From DQG towards DQG+T1+T2, one inequality at a time: triplet PS⁻ at 4 Å, (8e, 6o)

The bond is stretched from 2.01 to 4 Å. H is the Coulomb Hamiltonian of 8 electrons in the 6 natural orbitals of a ³A₂ CASSCF/cc-pVTZ solution, with 12 inner orbitals (8 a₁, 2 b₁, 2 b₂) kept full. This finite model is defined by its integrals in double precision, and its lower bounds say nothing about the continuum.

Orbitals (C2v labels; main atomic weights):
1 (b₁), 2 (b₂): S 3pπ
3 (a₁): σ; P 3p 54%, S 3p 46%
4 (b₁), 5 (b₂): P 3pπ
6 (a₁): σ*; S 3p 53%, P 3p 46%

The determinant Φ with occupations |222110⟩ and unpaired spins up lies at −738.1208 hartree. E is H's lowest triplet eigenvalue, in millihartree (mEh) from there, and −E will be called the correlation energy. Starting from the DQG lower bound, how much does each short violated inequality of type T1 or T2 buy?

Energy bounds are rounded outwards (lower ones down, upper ones up). The gaps and percentages that follow come from the printed numbers.

⟨H⟩ is linear in the one- and two-electron density matrices (the moments), so its minimum under conditions that every state obeys is a lower bound, here certified in interval arithmetic. The minimizing moments are called the optimum. With annihilators a, occupations n = a†a and their total N, ⟨B†B⟩ ≥ 0 for any linear combination B of monomials aa (D), a†a† (Q) or a†a (G). For aaa (T1) or a†aa (T2), the three-electron terms cancel in ⟨B†B + BB†⟩ ≥ 0. With S_z = S = 1, the sum rules are ⟨X(N↑ − 5)⟩ = ⟨X(N↓ − 3)⟩ = ⟨XS₊⟩ = 0 for X = 1 or a†a.

Full CI (28 ³A₂ functions) gives a state Ψ with the leading weights |222110⟩ 0.459, |221111⟩ 0.294, |220112⟩ 0.247 and occupations 2.000, 2.000, 1.213, 1.000, 1.000, 0.788. With such a weight, Φ may lie well above the Hartree–Fock determinant, which would make relative gaps look smaller. Another triplet lies only about 6.2 mEh higher, so an optimum may resemble a mixture of states more than Ψ. Ψ proves E ≤ −126.8040 and is numerically exact, so a lower bound's gap to that is its own slack. DQG gives E ≥ −131.55, a gap of 3.7% of the correlation energy, and DQG+T1+T2 gives E ≥ −126.8266 (0.018%, in 0.9 s). Each step below finds a few monomials that expose a violation in the last optimum, imposes the condition on all their combinations (a small block of its matrix), and minimizes again. Progress is given as a share of the way from DQG to DQG+T1+T2. Moments are uncertified, and those of the DQG optimum include the occupations 1.770, 1.770, 1.340, 1.055, 1.055, 1.010.

Step 1. The optimum violates T1 on orbitals 4, 5 [P 3pπ]. For B = a₅↓a₅↑a₄↓ (braces are anticommutators), {B†, B} = n₄↓n₅↑n₅↓ + (1−n₄↓)(1−n₅↑)(1−n₅↓) = 1 − n₄↓ − n₅↑ − n₅↓ + n₄↓n₅↑ + n₄↓n₅↓ + n₅↑n₅↓ has the rounded mean 0.000 in Ψ, but −0.009 in that optimum. Then E ≥ −131.52, up by 0.03, and 0.6% of the way.

Step 2. The optimum violates T1 on orbitals 4, 5 [P 3pπ]. For B = a₅↓a₄↓a₄↑, {B†, B} = n₄↑n₄↓n₅↓ + (1−n₄↑)(1−n₄↓)(1−n₅↓) = 1 − n₄↑ − n₄↓ − n₅↓ + n₄↑n₄↓ + n₄↑n₅↓ + n₄↓n₅↓ has the rounded mean 0.000 in Ψ, but −0.015 in that optimum. Then E ≥ −131.38, up by 0.14, and 3.6% of the way.

Step 3. The optimum violates T1 on orbitals 3 [σ], 4 [P 3pπ] and 6 [σ*]. Take B₁ = a₆↓a₄↓a₄↑ and B₂ = a₄↓a₄↑a₃↓.
rounded mean of | Ψ | after step 2
{B₁†, B₁} = n₄↑n₄↓n₆↓ + (1−n₄↑)(1−n₄↓)(1−n₆↓) = 1 − n₄↑ − n₄↓ − n₆↓ + n₄↑n₄↓ + n₄↑n₆↓ + n₄↓n₆↓ | 0.000 | 0.019
{B₂†, B₂} = n₃↓n₄↑n₄↓ + (1−n₃↓)(1−n₄↑)(1−n₄↓) | 0.000 | 0.018
{B₁†, B₂} = [n₄↑n₄↓ − (1−n₄↑)(1−n₄↓)]a†₆↓a₃↓ = −(1 − n₄↑ − n₄↓)a†₆↓a₃↓ | 0.000 | −0.037
In the last column the cross term's size exceeds the Cauchy–Schwarz limit √(0.019×0.018) = 0.018. For B = B₁ + B₂, ⟨B†B + BB†⟩ = 0.019 + 0.018 − 2×0.037 = −0.037, against 0.000 in Ψ. Then E ≥ −131.07, up by 0.31, and 10% of the way.

Step 4. The optimum violates T1 on orbitals 3 [σ], 5 [P 3pπ] and 6 [σ*]. Take B₁ = a₆↓a₅↓a₅↑ and B₂ = a₅↓a₅↑a₃↓.
rounded mean of | Ψ | after step 3
{B₁†, B₁} = n₅↑n₅↓n₆↓ + (1−n₅↑)(1−n₅↓)(1−n₆↓) = 1 − n₅↑ − n₅↓ − n₆↓ + n₅↑n₅↓ + n₅↑n₆↓ + n₅↓n₆↓ | 0.000 | 0.017
{B₂†, B₂} = n₃↓n₅↑n₅↓ + (1−n₃↓)(1−n₅↑)(1−n₅↓) | 0.000 | 0.017
{B₁†, B₂} = [n₅↑n₅↓ − (1−n₅↑)(1−n₅↓)]a†₆↓a₃↓ = −(1 − n₅↑ − n₅↓)a†₆↓a₃↓ | 0.000 | −0.036
In the last column the cross term's size exceeds the Cauchy–Schwarz limit √(0.017×0.017) = 0.017. For B = B₁ + B₂, ⟨B†B + BB†⟩ = 0.017 + 0.017 − 2×0.036 = −0.038, against 0.000 in Ψ. Then E ≥ −130.75, up by 0.32, and 17% of the way.

Step 5. The optimum violates T2 on orbitals 1 [S 3pπ] and 5 [P 3pπ]. For B = a†₁↓a₅↓a₅↑, {B†, B} = (1−n₁↓)n₅↑n₅↓ + n₁↓(1−n₅↑)(1−n₅↓) = n₁↓ − n₁↓n₅↑ − n₁↓n₅↓ + n₅↑n₅↓ has the rounded mean 0.000 in Ψ, but −0.011 in that optimum. Then E ≥ −130.74, up by 0.01, and 17% of the way.

Step 6. The optimum violates T2 on orbitals 2 [S 3pπ] and 4 [P 3pπ]. For B = a†₂↓a₄↓a₄↑, {B†, B} = (1−n₂↓)n₄↑n₄↓ + n₂↓(1−n₄↑)(1−n₄↓) = n₂↓ − n₂↓n₄↑ − n₂↓n₄↓ + n₄↑n₄↓ has the rounded mean 0.000 in Ψ, but −0.009 in that optimum. Then E ≥ −130.73, up by 0.01, and 17% of the way.

Step 7. The optimum violates T2 on orbitals 1, 2 [S 3pπ] and 4, 5 [P 3pπ]. Take B₁ = a†₂↓a₅↓a₄↑, B₂ = a†₁↓a₄↓a₄↑ and B₃ = a†₂↓a₅↑a₄↓.
rounded mean of | Ψ | after step 6
{B₁†, B₁} = (1−n₂↓)n₄↑n₅↓ + n₂↓(1−n₄↑)(1−n₅↓) = n₂↓ − n₂↓n₄↑ − n₂↓n₅↓ + n₄↑n₅↓ | 0.074 | 0.122
{B₂†, B₂} = (1−n₁↓)n₄↑n₄↓ + n₁↓(1−n₄↑)(1−n₄↓) | 0.000 | 0.046
{B₃†, B₃} = (1−n₂↓)n₄↓n₅↑ + n₂↓(1−n₄↓)(1−n₅↑) | 0.074 | 0.045
{B₁†, B₂} = −[n₄↑ + (1−n₄↑)]a†₁↓a†₅↓a₄↓a₂↓ = −a†₁↓a†₅↓a₄↓a₂↓ | 0.000 | −0.059
{B₁†, B₃} = [(1−n₂↓) + n₂↓]a†₄↑a†₅↓a₅↑a₄↓ = a†₄↑a†₅↓a₅↑a₄↓ | 0.074 | 0.062
{B₂†, B₃} = [n₄↓ + (1−n₄↓)]a†₂↓a†₄↑a₅↑a₁↓ = a†₂↓a†₄↑a₅↑a₁↓ | 0.000 | −0.001
For B = B₁ + B₂ − B₃, the last column gives ⟨B†B + BB†⟩ = 0.122 + 0.046 + 0.045 − 2×0.059 − 2×0.062 + 2×0.001 = −0.027, against 0.000 in Ψ. Then E ≥ −130.70, up by 0.03, and 18% of the way.

Step 8. The optimum violates T1 on orbitals 3 [σ], 4 [P 3pπ] and 6 [σ*]. Take B₁ = a₆↓a₆↑a₄↓, B₂ = a₄↓a₃↓a₃↑ and B₃ = a₆↓a₄↓a₃↑.
rounded mean of | Ψ | after step 7
{B₁†, B₁} = n₄↓n₆↑n₆↓ + (1−n₄↓)(1−n₆↑)(1−n₆↓) = 1 − n₄↓ − n₆↑ − n₆↓ + n₄↓n₆↑ + n₄↓n₆↓ + n₆↑n₆↓ | 0.459 | 0.352
{B₂†, B₂} = n₃↑n₃↓n₄↓ + (1−n₃↑)(1−n₃↓)(1−n₄↓) | 0.247 | 0.209
{B₃†, B₃} = n₃↑n₄↓n₆↓ + (1−n₃↑)(1−n₄↓)(1−n₆↓) | 0.074 | 0.046
{B₁†, B₂} = [n₄↓ + (1−n₄↓)]a†₆↑a†₆↓a₃↓a₃↑ = a†₆↑a†₆↓a₃↓a₃↑ | −0.336 | −0.249
{B₁†, B₃} = −[n₄↓n₆↓ − (1−n₄↓)(1−n₆↓)]a†₆↑a₃↑ = (1 − n₄↓ − n₆↓)a†₆↑a₃↑ | 0.184 | 0.103
{B₂†, B₃} = −[n₃↑n₄↓ − (1−n₃↑)(1−n₄↓)]a†₃↓a₆↓ = (1 − n₃↑ − n₄↓)a†₃↓a₆↓ | −0.135 | −0.038
For B = B₁ + B₂ − B₃, the last column gives ⟨B†B + BB†⟩ = 0.352 + 0.209 + 0.046 − 2×0.249 − 2×0.103 + 2×0.038 = −0.021, against 0.010 in Ψ. Then E ≥ −130.70, with no visible gain.

Some later steps, taken in the same way:
step | type | the block's lowest eigenvalue | E ≥ | of the way | gap over −E
10 | T1 | −0.0048 | −130.50 | 22% | 2.9%
15 | T2 | −0.014 | −129.78 | 37% | 2.3%
20 | T1 | −0.0035 | −129.49 | 44% | 2.1%
30 | T1 | −0.0042 | −129.25 | 49% | 1.9%
40 | T2 | −0.0033 | −129.20 | 50% | 1.9%

At step 10, withdrawing the block of step 1, 2, 3, 4, 5, 6, 7 or 8 would cost 0.65, under 0.01, 0.53, 0.53, 0.02, under 0.01, 0.03 or 0.19 mEh. After step 40, the whole matrices still have an eigenvalue of −0.011 in T1 and −0.016 in T2.